Exact dimer ground states of a spin-(½, ½, 1, 1) chain with two dimers per cell

Each cell n ∈ ℤ has spins aₙ, bₙ, cₙ and dₙ of lengths ½, ½, 1 and 1 (ħ = 1), in that order. With Tₙ = aₙ + bₙ and Uₙ = cₙ + dₙ,

H = D + λV, D = Σₙ [0.5 Tₙ² + 0.5 Uₙ²], V = Σₙ [cₙ·Tₙ₊₁ − cₙ·Tₙ].

Singlets on these dimers have energy 0. Bracket the range −λ₋ ≤ λ ≤ λ₊ in which no state is lower.

Bounds are rounded outwards (lower ones down, upper ones up), but values after ≈ are rounded to the nearest. Percentages come from the printed bounds.

If C is a spin, or a sum of spins, outside a dimer of total spin T, and has length at most ℓ, then −r T²/2 ≤ C·T ≤ ℓ T²/2, with r = 1 for ℓ = ½ and ℓ + 1 otherwise, the triplet being the worst case. H ≥ 0 as long as each dimer's term in D pays for its terms in λV.

For λ > 0, the terms of V, grouped by dimer, obey cₙ₋₁·Tₙ − cₙ·Tₙ ≥ −(2 + 1) Tₙ²/2, so λ₊ ≥ 1/3. H is also the sum of the translates of

0.5 T₂² + 0.375 U₁² + 0.125 U₂² + λ[c₁·T₂ − c₂·T₂],

which on c₁…d₂ first turns negative at |λ| = 0.8854 for total spin 0, 0.6177 for 1, 0.7210 for 2 and 0.8964 for 3 (and no sooner for any other), so λ₊ ≥ 0.617.

Any state with ⟨λV⟩ < 0 wins once |λ| > ⟨D⟩/|⟨V⟩|. Trial states that gained little or nothing are left out. As a product state that repeats every two cells, couple a₁ with b₁ to a singlet, so that ⟨a₁·b₁⟩ = −3/4; couple d₁ + a₂ (spin 3/2) with c₁ to total spin ½, pointing up, so that ⟨c₁·d₁⟩ = −5/3, ⟨c₁·a₂⟩ = −5/6, ⟨dᶻ₁⟩ = 5/9, ⟨aᶻ₂⟩ = 5/18 and ⟨cᶻ₁⟩ = −1/3; couple b₂ + c₂ (spin 3/2) with d₂ to total spin ½, pointing up, so that ⟨b₂·d₂⟩ = −5/6, ⟨c₂·d₂⟩ = −5/3, ⟨bᶻ₂⟩ = 5/18, ⟨cᶻ₂⟩ = 5/9 and ⟨dᶻ₂⟩ = −1/3. Per cell this has ⟨D⟩ = 121/162 and ⟨V⟩ = −64/81, so λ₊ ≤ 121/128 ≈ 0.9453. The best state of a finite run, with singlets elsewhere, gives λ₊ ≤ 0.7435 on c₁…d₂ (total spin 1). Matrix-product states of bond dimension χ give λ₊ ≤ 1.4501/2.1483 ≤ 0.675 (χ = 4), 1.3771/2.0793 ≤ 0.6623 (χ = 8) and 1.3692/2.0777 ≤ 0.659 (χ = 16). Sharing each term among its copies in a cluster, equally or optimally, gives these lower bounds on λ₊:

best cluster tried of each length | equal shares | optimized | short of 0.659 by | time
c₁…c₂ | 0.604 | 0.604 | 8.3% | 0.03 s
c₁…d₂ | 0.601 | 0.617 | 6.4% | 0.04 s
a₁…c₂ | 0.467 | 0.617 | 6.4% | 0.05 s
d₁…c₃ | 0.467 | 0.617 | 6.4% | 0.1 s
c₁…c₃ | 0.604 | 0.631 | 4.2% | 2 s
a₁…b₃ | 0.574 | 0.641 | 2.7% | 3 s

So 0.641 ≤ λ₊ ≤ 0.659. The lower bound comes from the row a₁…b₃, and the upper from the state with χ = 16, by separate certificates that are not printed.

For λ < 0, the terms of −V, grouped by dimer, obey cₙ·Tₙ − cₙ₋₁·Tₙ ≥ −(2 + 1) Tₙ²/2, so λ₋ ≥ 1/3. H is also the sum of the translates of

0.5 T₂² + 0.125 U₁² + 0.375 U₂² + λ[c₁·T₂ − c₂·T₂],

which on c₁…d₂ first turns negative at |λ| = 0.8854 for total spin 0, 0.6177 for 1, 0.7210 for 2 and 0.8964 for 3 (and no sooner for any other), so λ₋ ≥ 0.617.

As a product state that repeats every two cells, couple a₁ with b₁ to a singlet, so that ⟨a₁·b₁⟩ = −3/4; couple c₁ + a₂ (spin 3/2) with d₁ to total spin ½, pointing up, so that ⟨c₁·d₁⟩ = −5/3, ⟨d₁·a₂⟩ = −5/6, ⟨cᶻ₁⟩ = 5/9, ⟨aᶻ₂⟩ = 5/18 and ⟨dᶻ₁⟩ = −1/3; couple b₂ + d₂ (spin 3/2) with c₂ to total spin ½, pointing up, so that ⟨b₂·c₂⟩ = −5/6, ⟨c₂·d₂⟩ = −5/3, ⟨bᶻ₂⟩ = 5/18, ⟨dᶻ₂⟩ = 5/9 and ⟨cᶻ₂⟩ = −1/3. Per cell this has ⟨D⟩ = 121/162 and ⟨V⟩ = 64/81, so λ₋ ≤ 121/128 ≈ 0.9453. Finite runs give λ₋ ≤ 0.7435 on c₁…d₂ (total spin 1). Matrix-product states give λ₋ ≤ 1.4640/2.1482 ≤ 0.6816 (χ = 4), 1.3795/2.0834 ≤ 0.6622 (χ = 8), 1.3699/2.0775 ≤ 0.6594 (χ = 16) and 1.3704/2.0808 ≤ 0.6586 (χ = 32). Clusters give these lower bounds on λ₋:

best cluster tried of each length | equal shares | optimized | short of 0.6586 by | time
c₁…c₂ | 0.430 | 0.430 | 35% | 0.02 s
c₁…d₂ | 0.601 | 0.617 | 6.3% | 0.03 s
b₁…d₂ | 0.601 | 0.617 | 6.3% | 0.05 s
c₁…b₃ | 0.447 | 0.617 | 6.3% | 0.1 s
c₁…c₃ | 0.430 | 0.630 | 4.3% | 1 s
a₁…b₃ | 0.574 | 0.641 | 2.7% | 2 s

So 0.641 ≤ λ₋ ≤ 0.6586. The lower bound comes from the row a₁…b₃, and the upper from the state with χ = 32, by separate certificates that are not printed.